Bounds on the lowest ²Σ⁺ and ⁴Σ⁺ levels of LiHeH₂⁴⁺ (line with spacings R, 3R/2 and R, R = 1.25 bohr)

Three electrons move in the continuum around fixed nuclei: Li, H(1), H(2) and He lie on a line in that order, with spacings R, 3R/2 and R, where R = 1.25. In atomic units Ĥ = h₁ + h₂ + h₃ + 1/r₁₂ + 1/r₁₃ + 1/r₂₃, with h = −∇²/2 − 3/r_Li − 1/r_H(1) − 1/r_H(2) − 2/r_He. Energies omit the nuclear repulsion, 2/1.25 + 3/1.25 + 1/1.875 + 2/3.125 + 3/3.125 + 6/4.375 ≈ 7.505. The point group is C∞v, of whose rotations about the z axis only multiples of 45° are used to sort the states. In each of the sectors ²Σ⁺ (totally symmetric) and ⁴Σ⁺, the levels are E₀ ≤ E₁ ≤ …, with each multiplet counted once. Enclose E₀.

Bounds are rounded outwards (lower ones and ρ down, upper ones up). Percentage gaps come from the printed numbers.

The simplest bound unites the centres. With the hydrogen-like g_A = −∇²/2 − 7/r_A, h = (3/7)g_Li + (1/7)g_H(1) + (1/7)g_H(2) + (2/7)g_He, so dropping the repulsion and filling each g's shells gives at least −55.125 for doublets (1s² 2s) and −36.75 for quartets (1s 2s 2p). The states of h below −1.21 are counted by the eigenvalues above 1 of its Birman–Schwinger kernel. Expanding that in 2024 Sturmians, with a bound on the rest, shows that eigenvalue number 25 is at most 0.977, so there are only 24: 10×σ + 5×π + 2×δ. Gaussian orbitals |i⟩ approximate those, and 3×π + 5×σ more allow for correlation. Bounds on their residuals prove h ≥ Σ eᵢ|i⟩⟨i| − 1.21(1 − P), where P projects on all 35. These are the main ones used below, with their radius about the centre of charge, their mean inverse distance from each kind of centre (which shows where they sit) and their e:

orbital | √⟨r²⟩ | ⟨1/r_Li⟩ | ⟨1/r_H(1)⟩ | ⟨1/r_H(2)⟩ | ⟨1/r_He⟩ | e
1σ | 1.91 | 2.97 | 0.84 | 0.33 | 0.23 | −6.106
2σ | 2.33 | 0.26 | 0.39 | 1.02 | 1.78 | −3.927
3σ | 1.42 | 0.80 | 1.35 | 0.58 | 0.47 | −3.406
4σ | 1.94 | 0.49 | 0.68 | 1.08 | 0.86 | −2.636
1π | 2.1 | 0.78 | 0.69 | 0.37 | 0.26 | −2.556
5σ | 2.9 | 0.80 | 0.50 | 0.29 | 0.22 | −2.220
1δ | 2.8 | 0.40 | 0.44 | 0.36 | 0.28 | −1.632

Without repulsion a configuration has its bare energy, the sum of its e. Bazley's projection restores part of the repulsion: by Cauchy–Schwarz, 1/r₁₂ is at least the operator that is (Q r₁₂ Q)⁻¹ on a set Q of orbital pairs and 0 elsewhere. One use of it is to split Ĥ into pairs, as half the sum of hᵢ + hⱼ + 2/rᵢⱼ. Each term is then above −9.529 (³Σ⁺) as a triplet and −9.530 (¹Σ⁺) as a singlet. That gives (3/4)(−9.529 − 9.530) ≥ −14.295 for doublets, which have on average 3/2 pairs of each kind, and (3/2)(−9.529) ≥ −14.294 for quartets, whose three pairs are all triplets. With the three projected repulsions kept together, a state with an electron outside P is only known to lie above the other two electrons' bound plus that electron's −1.21. That is a ceiling on the bounds, at −10.653 − 1.21 = −11.863 for doublets and −9.778 − 1.21 = −10.988 for quartets. With all pairs in Q, the sectors with the lowest bounds are:

sector | lowest configuration | bare | configurations | E₀ ≥
²Σ⁺ | (1σ)² 2σ | −6.106 − 6.106 − 3.927 = −16.139 | 2268 | −14.072
²Π | (1σ)² 1π | −6.106 − 6.106 − 2.556 = −14.768 | 2856 | −12.255
²Δ | (1σ)² 1δ | −6.106 − 6.106 − 1.632 = −13.844 | 1676 | ceiling
⁴Σ⁺ | 1σ 2σ 3σ | −6.106 − 3.927 − 3.406 = −13.439 | 946 | −12.188
⁴Π | 1σ 2σ 1π | −6.106 − 3.927 − 2.556 = −12.589 | 1336 | −11.418
⁴Δ | 1σ 2σ 1δ | −6.106 − 3.927 − 1.632 = −11.665 | 760 | ceiling
⁴Σ⁻ | 1σ (1π)² | −6.106 − 2.556 − 2.556 = −11.218 | 641 | ceiling

The next bare energies in ²Σ⁺ are (1σ)² 3σ at −15.618, (1σ)² 4σ at −14.848 and (1σ)² 5σ at −14.432. The next bare energies in ⁴Σ⁺ are 1σ 2σ 4σ at −12.669, 1σ 2σ 5σ at −12.253 and 1σ 3σ 4σ at −12.148. With Q limited to pairs of the lowest orbitals (37 s in all), the ceiling and the first two levels' bounds are:

orbitals | ²Σ⁺ ceiling | E₀ ≥ | E₁ ≥ | ⁴Σ⁺ ceiling | E₀ ≥ | E₁ ≥
2 | −12.067 | −14.287 | −14.264 | −10.995 | −13.192 | −12.422
3 | −12.046 | −14.262 | −13.473 | −10.992 | −12.419 | −12.297
4 | −12.040 | −14.250 | −13.156 | −10.989 | −12.233 | −12.000
7 | −12.012 | −14.223 | −13.128 | −10.989 | −12.229 | −11.598
11 | −12.006 | −14.216 | −13.118 | −10.989 | −12.222 | −11.532
18 | −11.997 | −14.207 | −13.106 | −10.989 | −12.214 | −11.494
24 | −11.991 | −14.201 | −13.099 | −10.989 | −12.212 | −11.490
30 | −11.959 | −14.168 | −13.062 | −10.988 | −12.202 | −11.470
35 | −11.863 | −14.072 | −12.957 | −10.988 | −12.188 | −11.450

For a normalized ψ of K symmetrized correlated Gaussians, λ = ⟨Ĥ⟩ is an upper bound and r = (Ĥ − λ)ψ is the residual. If λ < ρ ≤ E₁, then (Ĥ − E₀)(Ĥ − ρ) ≥ 0, which gives Temple's E₀ ≥ λ − ‖r‖²/(ρ − λ). Even with half its kinetic energy, h is certified to stay above −13. So with T the electrons' kinetic energy and any s > 0, Ĥ + c ≥ (T + s)/2 for c = 39 + s/2. Dividing the product by Ĥ + c discounts the residual's short wavelengths, and gives the weighted bound E₀ ≥ λ − μ(ρ + c)/(ρ − λ) for a certified μ ≥ 2⟨r|(T + s)⁻¹|r⟩. Both norms are rounded up far enough to cover the rounding of λ.

²Σ⁺ has ρ = −12.957, s = 10 and c = 44:

K | λ | ‖r‖² | μ | Temple's bound | weighted bound | seconds
4 | −13.718 | 29.9 | 0.268 | −53.1 | −24.651 | 0.3
8 | −13.828 | 22.8 | 0.118 | −40.1 | −18.034 | 0.7
16 | −13.891 | 16.2 | 0.0499 | −31.3 | −15.550 | 1.5
32 | −13.913 | 9.61 | 0.0152 | −24.0 | −14.407 | 4.6
64 | −13.919 | 5.04 | 0.00399 | −19.16 | −14.048 | 14
128 | −13.9213 | 2.35 | 0.000753 | −16.36 | −13.9456 | 53
256 | −13.92161 | 1.22 | 0.000138 | −15.19 | −13.92606 | 210

In the last row ρ − λ = 0.96461, so the weighted bound subtracts 0.000138·31.043/0.96461 ≤ 0.00445.

⁴Σ⁺ has ρ = −11.45, s = 10 and c = 44:

K | λ | ‖r‖² | μ | Temple's bound | weighted bound | seconds
4 | −11.899 | 22.3 | 0.240 | −61.6 | −29.298 | 0.3
8 | −12.035 | 16.9 | 0.124 | −41.0 | −18.935 | 0.6
16 | −12.116 | 14.8 | 0.0723 | −34.4 | −15.650 | 1.7
32 | −12.149 | 9.61 | 0.0289 | −25.9 | −13.495 | 4.3
64 | −12.162 | 4.90 | 0.00900 | −19.05 | −12.574 | 13
128 | −12.166 | 2.78 | 0.00226 | −16.05 | −12.269 | 50
256 | −12.1675 | 1.43 | 0.000441 | −14.17 | −12.1876 | 200

In the last row ρ − λ = 0.7175, so the weighted bound subtracts 0.000441·32.55/0.7175 ≤ 0.0201.

Here are the lower bounds together. In brackets is each one's gap to the best upper bound, relative to the ionization energy (the ion's ground energy, from a separate trial function, less this level's upper bound: −10.508 + 13.921 = 3.413 for ²Σ⁺) and the mean electron repulsion (1.229 for ⁴Σ⁺).

method | ²Σ⁺ | ⁴Σ⁺
united centres | −55.125 (1207%) | −36.75 (2000%)
bare | −16.139 (65%) | −13.439 (103%)
pairs | −14.295 (11%) | −14.294 (173%)
Bazley, 35 orbitals | −14.072 (4.4%) | −12.188 (1.7%)
Temple | −15.19 (37%) | −14.17 (163%)
weighted | −13.92606 (0.13%) | −12.1876 (1.6%)
E₀ ∈ | [−13.92606, −13.92161] | [−12.1876, −12.1675]

⁴Σ⁺ − ²Σ⁺ is in [1.73401, 1.75856], and the first row whose bound on ⁴Σ⁺ proves that order is "bare". Adding at least 7.504 for the centres puts ²Σ⁺ above −6.423, at least 2.799 above separated ground-state Li⁺ + He⁺ + H⁺ + H⁺ (at most −(3 − 5/16)² − 2 ≤ −9.222, by a screened 1s² trial function). Adding at least 7.504 for the centres puts ⁴Σ⁺ above −4.684, at least 2.316 above separated ground-state Li²⁺ + He⁺ + H + H⁺ (−9/2 − 2 − 1/2 = −7). The lowest doublet is ²Σ⁺, as the same methods give ²Π ≥ −12.255 and at least −11.863 in every other sector. The lowest quartet is ⁴Σ⁺, as the same methods give ⁴Π ≥ −11.418 and at least −10.988 in every other sector. The last trial functions have these means, which are not bounds (Σ runs over the electrons or their pairs, and equivalent centres are averaged):

state | kinetic energy | r₁₂ | Σ1/rᵢⱼ | Σ1/r_Li | Σ1/r_H(1) | Σ1/r_H(2) | Σ1/r_He
²Σ⁺ | 9.118 | 3.05 | 2.042 | 5.547 | 2.084 | 1.635 | 2.361
⁴Σ⁺ | 7.865 | 3.04 | 1.229 | 3.922 | 2.433 | 1.913 | 2.575